Free fermions in disguise: an open chain of eight spins with multi-spin terms

Each site has a spin ½ with Pauli matrices X, Y, Z, and a string is a product of these. Enclose the lowest eigenvalue E₀ of
  (a) H = −X₁ − Z₁X₂ − Z₂X₃ − Z₂Z₃X₄ − 2Z₃Z₄X₅ − Z₄Z₅X₆ − 2Z₅Z₆X₇ − 2Z₅Z₆Z₇X₈
  (b) H = −X₁ − 2Z₁X₂ − Z₂X₃ − 3Z₂Z₃X₄ − 2Z₃Z₄X₅ − 3Z₄Z₅X₆ − 2Z₅Z₆X₇ − 2Z₅Z₆Z₇X₈
  (c) H = −3X₁ − 3Z₁X₂ − 2Z₂X₃ − 3Z₂Z₃X₄ − 3Z₃Z₄X₅ − Z₄Z₅X₆ − 2Z₅Z₆X₇ − Z₅Z₆Z₇X₈
  (d) H = −2X₁ − Z₁X₂ − Z₂X₃ − 2Z₂Z₃X₄ − Z₃Z₄X₅ − Z₄Z₅X₆ − Z₅Z₆X₇ − 2Z₅Z₆Z₇X₈

Bounds, including intermediate ones, are rounded outwards (lower ones down, upper ones up). Percentages come from the rounded numbers as printed.

(a) A sum Σ aP of mutually anticommuting strings squares to Σ a², so it is at least −√(Σ a²). Splitting the terms into such groups,
  −Z₁X₂ − Z₂X₃ − Z₂Z₃X₄ ≥ −√(1 + 1 + 1) = −√3
  −2Z₃Z₄X₅ − Z₄Z₅X₆ − 2Z₅Z₆X₇ − 2Z₅Z₆Z₇X₈ ≥ −√(4 + 1 + 4 + 4) = −√13
  −X₁ ≥ −1
and E₀ ≥ −1 − √3 − √13 ≥ −6.3377.

Among earlier terms, the j-th anticommutes with just those from number k on, where k = 1, 2, 2, 3, 4, 5, 5 for j = 2 to 8. As k never falls, the anticommutation graph is a unit interval graph, with no claw and no chordless cycle beyond triangles. By the theorem of Fendley and of Elman, Chapman and Flammia, the levels are then all the sums Σ ±ε, where the 1/ε² are the roots of Q(u), the sum over commuting subsets of terms of Π(−u·coefficient²). Let Qⱼ be Q for the first j terms. A subset either omits the j-th term or omits its neighbours. From Q₀ = 1,
  Q₁ = Q₀ − uQ₀ = 1 − u
  Q₂ = Q₁ − uQ₀ = 1 − 2u
  Q₃ = Q₂ − uQ₁ = 1 − 3u + u²
  Q₄ = Q₃ − uQ₁ = 1 − 4u + 2u²
  Q₅ = Q₄ − 4uQ₂ = 1 − 8u + 10u²
  Q₆ = Q₅ − uQ₃ = 1 − 9u + 13u² − u³
  Q₇ = Q₆ − 4uQ₄ = 1 − 13u + 29u² − 9u³
  Q₈ = Q₇ − 4uQ₄ = 1 − 17u + 45u² − 17u³
So x = ε² is a root of x³ − 17x² + 45x − 17:
  0.67 < ε < 0.68, where it goes from about −0.13 to 0.27
  1.64 < ε < 1.65, where it goes from about 0.51 to −0.31
  3.71 < ε < 3.72, where it goes from about −11 to 0.28

Hence E₀ ≥ −0.68 − 1.65 − 3.72 = −6.05 and E₀ ≤ −6.020, with a gap of at least 1.34 to the next distinct level. Numerically (uncertified) E₀ ≈ −6.0393, so the first bound was 4.9% too low.

(b) Grouping the terms,
  −2Z₁X₂ − Z₂X₃ − 3Z₂Z₃X₄ ≥ −√(4 + 1 + 9) = −√14
  −2Z₃Z₄X₅ − 3Z₄Z₅X₆ − 2Z₅Z₆X₇ − 2Z₅Z₆Z₇X₈ ≥ −√(4 + 9 + 4 + 4) = −√21
  −X₁ ≥ −1
and E₀ ≥ −1 − √14 − √21 ≥ −9.3243.

From Q₀ = 1,
  Q₁ = Q₀ − uQ₀ = 1 − u
  Q₂ = Q₁ − 4uQ₀ = 1 − 5u
  Q₃ = Q₂ − uQ₁ = 1 − 6u + u²
  Q₄ = Q₃ − 9uQ₁ = 1 − 15u + 10u²
  Q₅ = Q₄ − 4uQ₂ = 1 − 19u + 30u²
  Q₆ = Q₅ − 9uQ₃ = 1 − 28u + 84u² − 9u³
  Q₇ = Q₆ − 4uQ₄ = 1 − 32u + 144u² − 49u³
  Q₈ = Q₇ − 4uQ₄ = 1 − 36u + 204u² − 89u³
So x = ε² is a root of x³ − 36x² + 204x − 89:
  0.68 < ε < 0.69, where it goes from about −2.3 to 0.072
  2.53 < ε < 2.54, where it goes from about 4.1 to −2.8
  5.39 < ε < 5.4, where it goes from about −27 to 44

Hence E₀ ≥ −0.69 − 2.54 − 5.4 = −8.63 and E₀ ≤ −8.600, with a gap of at least 1.36 to the next distinct level. Numerically E₀ ≈ −8.6195, so the first bound was 8.2% too low.

(c) Grouping the terms,
  −3X₁ − 3Z₁X₂ ≥ −√(9 + 9) = −3√2
  −2Z₂X₃ − 3Z₂Z₃X₄ − 3Z₃Z₄X₅ ≥ −√(4 + 9 + 9) = −√22
  −Z₄Z₅X₆ − 2Z₅Z₆X₇ − Z₅Z₆Z₇X₈ ≥ −√(1 + 4 + 1) = −√6
and E₀ ≥ −3√2 − √6 − √22 ≥ −11.3826.

From Q₀ = 1,
  Q₁ = Q₀ − 9uQ₀ = 1 − 9u
  Q₂ = Q₁ − 9uQ₀ = 1 − 18u
  Q₃ = Q₂ − 4uQ₁ = 1 − 22u + 36u²
  Q₄ = Q₃ − 9uQ₁ = 1 − 31u + 117u²
  Q₅ = Q₄ − 9uQ₂ = 1 − 40u + 279u²
  Q₆ = Q₅ − uQ₃ = 1 − 41u + 301u² − 36u³
  Q₇ = Q₆ − 4uQ₄ = 1 − 45u + 425u² − 504u³
  Q₈ = Q₇ − uQ₄ = 1 − 46u + 456u² − 621u³
So x = ε² is a root of x³ − 46x² + 456x − 621:
  1.27 < ε < 1.28, where it goes from about −0.99 to 7.0
  3.43 < ε < 3.44, where it goes from about 5.2 to −9.3
  5.7 < ε < 5.71, where it goes from about −67 to 6.3

Hence E₀ ≥ −1.28 − 3.44 − 5.71 = −10.43 and E₀ ≤ −10.400, with a gap of at least 2.54 to the next distinct level. Numerically E₀ ≈ −10.4140, so the first bound was 9.3% too low.

(d) Grouping the terms,
  −Z₁X₂ − Z₂X₃ − 2Z₂Z₃X₄ ≥ −√(1 + 1 + 4) = −√6
  −Z₃Z₄X₅ − Z₄Z₅X₆ − Z₅Z₆X₇ − 2Z₅Z₆Z₇X₈ ≥ −√(1 + 1 + 1 + 4) = −√7
  −2X₁ ≥ −2
and E₀ ≥ −2 − √6 − √7 ≥ −7.0953.

From Q₀ = 1,
  Q₁ = Q₀ − 4uQ₀ = 1 − 4u
  Q₂ = Q₁ − uQ₀ = 1 − 5u
  Q₃ = Q₂ − uQ₁ = 1 − 6u + 4u²
  Q₄ = Q₃ − 4uQ₁ = 1 − 10u + 20u²
  Q₅ = Q₄ − uQ₂ = 1 − 11u + 25u²
  Q₆ = Q₅ − uQ₃ = 1 − 12u + 31u² − 4u³
  Q₇ = Q₆ − uQ₄ = 1 − 13u + 41u² − 24u³
  Q₈ = Q₇ − 4uQ₄ = 1 − 17u + 81u² − 104u³
So x = ε² is a root of x³ − 17x² + 81x − 104:
  1.44 < ε < 1.45, where it goes from about −0.22 to 0.45
  2.25 < ε < 2.26, where it goes from about 0.12 to −0.53
  3.13 < ε < 3.14, where it goes from about −1.8 to 0.50

Hence E₀ ≥ −1.45 − 2.26 − 3.14 = −6.85 and E₀ ≤ −6.820, with a gap of at least 2.88 to the next distinct level. Numerically E₀ ≈ −6.8330, so the first bound was 3.8% too low.